The ground-state spin of spins 1/2 and 3/2 on a triangle between two hexagons

Sites 1…12 have spin s = 1/2; sites 13, 14, 15 have spin s = 3/2. H = Σ J Sᵢ·Sⱼ over 24 bonds:
J = 2 on 1–2, 1–6, 2–3, 3–4, 4–5, 5–6, 7–8, 7–12, 8–9, 9–10, 10–11, 11–12
J = 1 on 1–3, 1–5, 2–13, 3–5, 4–14, 6–15, 7–9, 7–11, 8–13, 9–11, 10–14, 12–15
Without diagonalizing, which total spin from 1/2 to 21/2 has the least energy E(S)? M is the total Sᶻ.

Bounds are rounded outwards (lower ones down, upper ones up). Differences and the percentage come from the printed bounds.

Lieb–Mattis fails on the loop 1–2–3–1, with its 3 antiferromagnetic bonds. A best collinear state turns 2, 4, 6, 8, 10, 12 down and frustrates 1–3, 1–5, 3–5, 7–9, 7–11, 9–11, for an energy −12 + 2×1.5 = −9 and |M| = 9/2. A matrix-product state certifies E(9/2) ≤ −13.375. Any sector with a lower bound above that is out.

Split H − (16/3)M into solvable pieces and their symmetry images, whose minima add up to a lower bound. S(A) sums the spins on the sites A, and a ⊗ b → c gives the sizes of two spins and of their sum. M′ is a piece's own M:
  (2/3) S₁·S₂ − (2/3)M′ is least at 1/2 ⊗ 1/2 → 0: (2/3)×(−3/4) − (2/3)×0 = −1/2 [12 images]
  S₂·S₁₃ − 2M′ is least at 1/2 ⊗ 3/2 → 1: −5/4 − 2×1 = −13/4; likewise S₄·S₁₄, S₆·S₁₅, S₈·S₁₃, S₁₀·S₁₄ and S₁₂·S₁₅
  (1/3) S₂·S(1,3) − (1/2)M′ is least at 1/2 ⊗ 1 → 1/2: (1/3)×(−1) − (1/2)×(1/2) = −7/12; likewise S₄·S(3,5), S₆·S(1,5), S₈·S(7,9), S₁₀·S(9,11) and S₁₂·S(7,11)
  (1/2) S(1,2,3)² − (3/2)M′ is least at spin 1/2: (1/2)×(3/4) − (3/2)×(1/2) = −3/8; likewise S(1,5,6)², S(3,4,5)², S(7,8,9)², S(7,11,12)² and S(9,10,11)²
Bonds in several pieces get their full J: 1 + 2/3 + 1/3 = 2 on 1–2 (and bonds equivalent by symmetry). The pieces' fields total 2×3/2 + 2×2/3 + 2×1/2 = 16/3 on 1, 3, 5, 7, 9, 11; 2 + 3/2 + 2×2/3 + 1/2 = 16/3 on 2, 4, 6, 8, 10, 12; 2×2 = 4 on 13, 14, 15. The field missing on single spins costs at most 3×(4/3)×(3/2) = 6. Subtract the squares' s(s+1) terms, 27/4. The sum is −12×1/2 − 6×13/4 − 6×7/12 − 6×3/8 − 6 − 27/4 = −44, so at M = S, E(S) ≥ −44 + (16/3)S. That reaches −13.375 at S ≈ 5.74, and excludes S ≥ 13/2.

A moment bound minimizes ⟨H⟩ requiring only ⟨O†O⟩ ≥ 0 for spin polynomials O of a given degree (at degree 3, scalars and vectors on connected sites), and that S² acts as S(S+1) in the moments used. Optimality adds two facts about a sector's lowest state: ⟨[H, Sᵢ·Sⱼ×Sₖ]⟩ = 0, and ⟨[O, [H, O]]⟩ ≥ 0 for O = Σ c Sᵢ·Sⱼ. Certified bounds on E(S) (costs are for S = 9/2), with a dash where one wasn't run:
S | multiplets | degree 1 (15 moments, <0.1 s) ≥ | degree 2 (431, 0.5 s) ≥ | + optimality (431, 1 s) ≥ | + degree 3 (1128, 2 s) ≥ | trial ≤
1/2 | 4914 | −21.685 | −13.103 | – | – | –
3/2 | 8124 | −22.214 | −13.235 | – | – | –
5/2 | 8826 | −22.706 | −13.373 | – | – | –
7/2 | 7408 | −23.138 | −13.509 | −13.430 | −13.176 | −13.053
9/2 | 5003 | −23.457 | −13.545 | −13.473 | −13.394 | −13.375
11/2 | 2730 | −23.099 | −11.008 | −10.857 | −10.639 | −10.512
The spins not listed are already excluded.

Degree 1 removes none; degree 2 removes S = 1/2, 3/2, 5/2 and 11/2; optimality removes none; degree 3 removes S = 7/2. E(9/2) is enclosed to 0.019 (0.14% of 13.375). So the ground state has S = 9/2, as the collinear state suggests. The lowest level of another spin lies between −13.373 + 13.375 = 0.002 and −13.053 + 13.394 = 0.341 higher.

Uncertified mean ⟨Sᶻᵢ⟩ at M = S = 9/2 in the last relaxation (trial state in brackets): 0.37 (0.37) on {1,3,5,7,9,11}, −0.32 (−0.32) on {2,4,6,8,10,12}, 1.39 (1.39) on {13,14,15}. Over all sites they add up to M, apart from rounding.